Is there a gap in a qubit chain with the moves 001 ↔ 110 and 010 ↔ 111?

Each site of an infinite chain has the states |0⟩, |1⟩, and H = Σhᵢ, where hᵢ acts on 3 consecutive sites as P₁ + 2P₂, with orthogonal projectors on
P₁: 2|001⟩ − 3|110⟩
P₂: |010⟩ − |111⟩
Bound Δ, the infimum of the positive spectrum over all finite defects and domain walls between zero-energy states.

All bounds are rounded outwards (lower ones down, upper ones up). The percentage width comes from the printed bounds, as does the percentage after “at least”, which is rounded down.

Up to period 3, the repeating pattern on which no term acts is 0.

Upper bounds. H maps a finite defect in such patterns only to other shapes and positions of it, and any positive level among these is at least Δ (z is the Bloch phase per step, tried at ±1). A search of hundreds of defects for low levels gave this example:
- …000 1101010111 000… reaches more than 1000 shapes. Keeping 3, 10, 40, 200, 1000 of them, always adding the narrowest neighbour (widths up to 10, 10, 10, 11, 14), and minimizing ⟨H²⟩/⟨H⟩, which ignores zero modes, gives Δ ≤ 2.98, 0.286, 0.187, 0.165, 0.153, the last at z = 1.

On 4 sites, h₁+h₂ splits the strings on which it acts into connected classes:
0001 0110 (and 1 more with this spectrum): [[4,−6], [−6,9]]/13, eigenvalues 0, 1
0010 0111 1100: [[17,−13,−6], [−13,13,0], [−6,0,9]]/13, characteristic polynomial x(13x² − 39x + 22), eigenvalues 0, (39 − √377)/26, (39 + √377)/26
0100 1001 1110: [[13,0,−13], [0,4,−6], [−13,−6,22]]/13, characteristic polynomial x(13x² − 39x + 17), eigenvalues 0, (39 − 7√13)/26, (39 + 7√13)/26
0101 1010 1111: [[1,0,−1], [0,1,−1], [−1,−1,2]], eigenvalues 0, 1, 3

On 5 sites, h₁+h₂+h₃ has these lowest classes:
00001 00110 01011 10101 11010 11111: [[4,−6,0,0,0,0], [−6,13,0,0,−6,0], [0,0,13,0,0,−13], [0,0,0,13,0,−13], [0,−6,0,0,22,−13], [0,0,−13,−13,−13,39]]/13, characteristic polynomial x(x − 1)²(169x³ − 1014x² + 1368x − 181), eigenvalues 0, 0.148, 1 (×2), 1.77, 4.08
00100 01001 01110 10011 11000 11101: [[17,0,−13,0,−6,0], [0,17,−6,0,0,−13], [−13,−6,22,0,0,0], [0,0,0,4,0,−6], [−6,0,0,0,9,0], [0,−13,0,−6,0,22]]/13, characteristic polynomial x(x − 1)(13x² − 39x + 7)(13x² − 39x + 19), eigenvalues 0, (39 − √1157)/26, (39 − √533)/26, 1, (39 + √533)/26, …
00101 01010 01111 10100 11001 11110: [[17,0,−13,0,−6,0], [0,26,−13,0,0,−13], [−13,−13,26,0,0,0], [0,0,0,13,0,−13], [−6,0,0,0,13,−6], [0,−13,0,−13,−6,35]]/13, characteristic polynomial (x − 1)(169x⁵ − 1521x⁴ + 4579x³ − 5195x² + 1752x − 25), eigenvalues 0.0149, 0.548, 1, 1.56, …
01000 10010 10111 11100: [[13,0,0,−13], [0,17,−13,−6], [0,−13,13,0], [−13,−6,0,22]]/13, characteristic polynomial x(x − 2)(x² − 3x + 1), eigenvalues 0, (3 − √5)/2, 2, (3 + √5)/2

Lower bounds. Let εₘ be the least nonzero level of m consecutive terms with open ends. Terms more than 2 apart commute, so their products are ≥ 0, and ‖h‖ ≤ 2. Squaring the block and adding its translates, as Knabe did, then gives Δ ≥ (mεₘ − 2² × 2)/(m − 2), which no length below makes positive. More flexibly, a semidefinite program makes Σᵢⱼhᵢhⱼ/(m − |i − j|) − γΣhᵢ/m + Y⊗1 − 1⊗Y ≥ 0 on the block, where Y acts on the excited states of m − 1 terms, within each class of strings that they connect. Over all translates Y cancels and only distant products are missing, so H² ≥ γH and Δ ≥ γ.
m | largest matrix | εₘ ≥ | in the class of | unknowns in Y | γ | seconds
3 | 6 | 0.0149 | 00101 | 11 | fails (≈ −1.3) | 0.03
4 | 13 | 0.00484 | 000010 | 65 | fails (≈ −0.98) | 0.04
5 | 26 | 0.00576 | 0000001 | 369 | fails (≈ −0.070) | 0.09
6 | 51 | 0.0115 | 00000001 | 1652 | 0.0579 | 2
7 | 102 | 0.0155 | 000000010 | 6579 | 0.0805 | 50
8 | 205 | 0.0199 | 0000000011 | – | not run | 0.1

What mattered at m = 6. Each version of that inequality is limited by a worst block state (uncertified), whose products at distance 0, 1, … add up to about the best γ, in units of its energy. With Y = 0 it has 1, 4, 43, 5, 43, 4% of its energy on successive terms, whereas Y forces equal shares.
version | % of its energy in the leading parts of h | products by distance | γ
Y = 0 | P₂: 51, P₁: 49 | 1.506, −0.495, −1.587, 0.052, 0.008, 0.0004 | none
no products beyond distance 2 | P₁: 64, P₂: 36 | 1.359, −0.732, −0.810 | none
full | P₁: 81, P₂: 19 | 1.1944, −0.6626, −0.5897, 0.0838, 0.0207, 0.0114 | 0.0579

So 0.0805 ≤ Δ ≤ 0.153, a width of 47% of the upper bound. The level ε₈ ≤ 0.0200, with 1, 6, 10, 19, 20, 26, 10, 8% of its energy on successive terms, lies at least 75% below Δ: the ends put it inside the bulk gap.